Ground-state phase diagram of the Ising model on the kagome bilayer

The infinite kagome bilayer consists of the integer points (x, y, z) with z = 0 or 1, and x and y not both even, with metric R² = x² + xy + y² + z². Each site has a spin σ = ±1, and H = Σ J σᵢσⱼ, counting each pair once, with couplings labelled by symmetry class.

class | R² | example | pairs per site
1 | 1 | (1,0,0) to (0,1,0), Δz = 0 | 2
1′ | 1 | (1,0,0) to (1,0,1), Δz = ±1 | 1/2
2 | 2 | (0,1,0) to (1,0,1) | 2
3 | 3 | (−1,0,0) to (0,1,0) | 2

Bound the ground-state energy per site, E₀, for all real J₁, J₁′, J₂ and J₃.

With spatial averages C = ⟨σᵢσⱼ⟩, the energy per site is E = 2J₁C₁ + (1/2)J₁′C₁′ + 2J₂C₂ + 2J₃C₃. An inequality that holds in every state of a small cluster can be averaged over all the cluster's symmetry images. That makes it a linear constraint on these moments in any configuration, periodic or not. Below, a, b, c, … are the values on a cluster's sites, in order, and brackets give the classes of their pairs.

On the triangle a (1,0,0), b (−1,1,0), c (0,1,0) [ac, bc in class 1; ab in 3], ⟨(a+b−c)²⟩ = 3 − 4C₁ + 2C₃ ≥ 1, as the sum is odd, so L₁ = 1 − 2C₁ + C₃ ≥ 0.
On the right triangle a (1,0,0), b (0,1,0), c (1,0,1) [ab in 1; ac in 1′; bc in 2], (b+c−a)² ≥ 1 gives L₂ = 1 − C₁ − C₁′ + C₂ ≥ 0.
On the sites of L₂, (a−b+c)² ≥ 1 gives L₃ = 1 − C₁ + C₁′ − C₂ ≥ 0.
On (1,0,0), (−1,1,0), (0,1,1) [ac, bc in 2; ab in 3], (a+b−c)² ≥ 1 gives L₄ = 1 − 2C₂ + C₃ ≥ 0.
On (1,−1,0), (−1,0,0), (0,1,0) [all pairs in class 3], (a+b+c)² ≥ 1 gives L₅ = 1 + 3C₃ ≥ 0.
On the sites of L₄, (a+b+c)² ≥ 1 gives L₆ = 1 + 2C₂ + C₃ ≥ 0.
On (1,0,0), (0,1,0), (1,1,1) [ab in 1; ac, bc in 2], (a+b−c)² ≥ 1 gives L₇ = 1 + C₁ − 2C₂ ≥ 0.
On the sites of L₇, (a+b+c)² ≥ 1 gives L₈ = 1 + C₁ + 2C₂ ≥ 0.
On (1,0,0), (0,1,0), (1,1,0) [all pairs in class 1], (a+b+c)² ≥ 1 gives L₉ = 1 + 3C₁ ≥ 0.
On a (1,0,0), b (0,1,0), c (1,1,0), d (1,0,1), e (0,1,1) [ab, ac, bc, de in 1; ad, be in 1′; ae, bd, cd, ce in 2], ⟨(a+b+c−d−e)²⟩ = 5 + 8C₁ − 4C₁′ − 8C₂ ≥ 1, so L₁₀ = 1 + 2C₁ − C₁′ − 2C₂ ≥ 0.
On the sites of L₁₀, ⟨(a+b+c+d+e)²⟩ = 5 + 8C₁ + 4C₁′ + 8C₂ ≥ 1, so L₁₁ = 1 + 2C₁ + C₁′ + 2C₂ ≥ 0.
On a (0,−1,0), b (1,−1,0), c (−1,0,0), d (1,0,0), e (−1,1,0), f (0,1,0), g (0,−1,1), k (1,−1,1), l (−1,0,1), m (1,0,1), o (−1,1,1), p (0,1,1), add these lines, whose means follow the arrows:
  −4(ab + ac + bd + ce + df + ef + gk + gl + km + lo + mp + op) → −48C₁
  −4(ag + bk + cl + dm + eo + fp) → −24C₁′
  4(ak + al + bg + bm + cg + co + dk + dp + el + ep + fm + fo) → 48C₂
  3(ad + ae + bc + bf + cf + de + gm + go + kl + kp + lp + mo) → 36C₃
Over 2¹² states the least sum is −36, so L₁₂ = 3 − 4C₁ − 2C₁′ + 4C₂ + 3C₃ ≥ 0.
On the sites of L₁₂, add:
  −4(ab + ac + bd + ce + df + ef + gk + gl + km + lo + mp + op) → −48C₁
  4(ag + bk + cl + dm + eo + fp) → 24C₁′
  −4(ak + al + bg + bm + cg + co + dk + dp + el + ep + fm + fo) → −48C₂
  3(ad + ae + bc + bf + cf + de + gm + go + kl + kp + lp + mo) → 36C₃
Over 2¹² states the least sum is −36, so L₁₃ = 3 − 4C₁ + 2C₁′ − 4C₂ + 3C₃ ≥ 0.

These, with the obvious 1 − C₃ ≥ 0, enclose a polytope with 14 vertices. As E is linear, its least value at a vertex bounds E₀ from below.

vertex | k with Lₖ = 0 | C₁ | C₁′ | C₂ | C₃ | E
I | 1, 2, 3, 4, 7, 10, 13 | 1 | 1 | 1 | 1 | (4J₁ + J₁′ + 4J₂ + 4J₃)/2
II | 1, 2, 3, 6, 8, 11, 12 | 1 | −1 | −1 | 1 | (4J₁ − J₁′ − 4J₂ + 4J₃)/2
III | 2, 5, 6, 8, 9, 10, 12 | −1/3 | 1 | −1/3 | −1/3 | (3J₁′ − 4J₁ − 4J₂ − 4J₃)/6
IV | 5, 6, 8, 9, 11 | −1/3 | 1/3 | −1/3 | −1/3 | (J₁′ − 4J₁ − 4J₂ − 4J₃)/6
V | 4, 5, 7, 9, 10 | −1/3 | −1/3 | 1/3 | −1/3 | (4J₂ − 4J₁ − J₁′ − 4J₃)/6
VI | 3, 4, 5, 7, 9, 11, 13 | −1/3 | −1 | 1/3 | −1/3 | (4J₂ − 4J₁ − 3J₁′ − 4J₃)/6
VII | 1, 2, 4, 5, 10, 12 | 1/3 | 1 | 1/3 | −1/3 | (4J₁ + 3J₁′ + 4J₂ − 4J₃)/6
VIII | 1, 4, 5, 13 | 1/3 | 1/3 | 1/3 | −1/3 | (4J₁ + J₁′ + 4J₂ − 4J₃)/6
IX | 1, 5, 6, 12 | 1/3 | −1/3 | −1/3 | −1/3 | (4J₁ − J₁′ − 4J₂ − 4J₃)/6
X | 1, 3, 5, 6, 11, 13 | 1/3 | −1 | −1/3 | −1/3 | (4J₁ − 3J₁′ − 4J₂ − 4J₃)/6
XI | 2, 8, 9, 10 | −1/3 | 1 | −1/3 | 1 | (3J₁′ + 12J₃ − 4J₁ − 4J₂)/6
XII | 8, 9, 11 | −1/3 | 1/3 | −1/3 | 1 | (J₁′ + 12J₃ − 4J₁ − 4J₂)/6
XIII | 7, 9, 10 | −1/3 | −1/3 | 1/3 | 1 | (4J₂ + 12J₃ − 4J₁ − J₁′)/6
XIV | 3, 7, 9, 11 | −1/3 | −1 | 1/3 | 1 | (4J₂ + 12J₃ − 4J₁ − 3J₁′)/6

Periodic structures realize these:
I: σ = +1 everywhere.
II: σ = −1 only where z ≡ 0 mod 2 (6-site cell).
III: σ = −1 only where x + y ≡ 0 mod 2 (6-site cell).
IV: σ = −1 only at (1,0,0), (0,1,0), (1,0,1), with periods (2,0,0), (0,2,0) (6-site cell).
V: σ = +1 only at (0,1,0), (1,0,1), with periods (2,0,0), (0,2,0) (6-site cell).
VI: σ = −1 only where y + z ≡ 0 mod 2 (6-site cell).
VII: σ = −1 only where y ≡ 0, 1 mod 4 (12-site cell).
VIII: σ = −1 only where y − z ≡ 0, 1 mod 4 (12-site cell).
IX: σ = −1 only where y + 2z ≡ 1 mod 4 (12-site cell).
X: σ = −1 only where 2y + z ≡ 1, 2, 5, 7 mod 8 (12-site cell).
XI: σ = +1 only where x − y ≡ 0 mod 3 (18-site cell).
XII: σ = −1 only where 2x − 2y + z ≡ 0, 1, 3 mod 6 (18-site cell).
XIII: σ = +1 only where x − y + z ≡ 0 mod 3 (18-site cell).
XIV: σ = −1 only where 2x − 2y + z ≡ 0, 2, 5 mod 6 (18-site cell).

As all 14 are realized, the bound is always exact. A realized vertex is a ground state wherever no adjacent vertex (in brackets) is lower, for example:
XII: 4J₁ ≥ J₁′ + 2J₂ (II), J₃ ≤ 0 (IV), J₁′ ≥ 0 (XI), 2J₂ ≥ J₁′ (XIV).
XIII: 4J₁ + J₁′ + 2J₂ ≥ 0 (I), J₃ ≤ 0 (V), J₁′ ≥ 2J₂ (XI), J₁′ ≤ 0 (XIV).
XIV: 8J₁ + 3J₁′ + 4J₂ ≥ 0 (I), J₁ ≥ J₂ (II), J₃ ≤ 0 (VI), J₁′ ≥ 2J₂ (XII), J₁′ ≥ 0 (XIII).

The last table starts from the box in which each moment has its own range, and admits the Lₖ by cluster size. It counts the region's vertices and those that a structure realizes. The searches whose results were kept took 0.7 s.

inequalities | vertices | realized | relative volume
none | 16 | 2 | 11.0
up to 3 sites | 14 | 8 | 1.34
up to 5 sites | 14 | 12 | 1.02
up to 12 sites | 14 | 14 | 1.00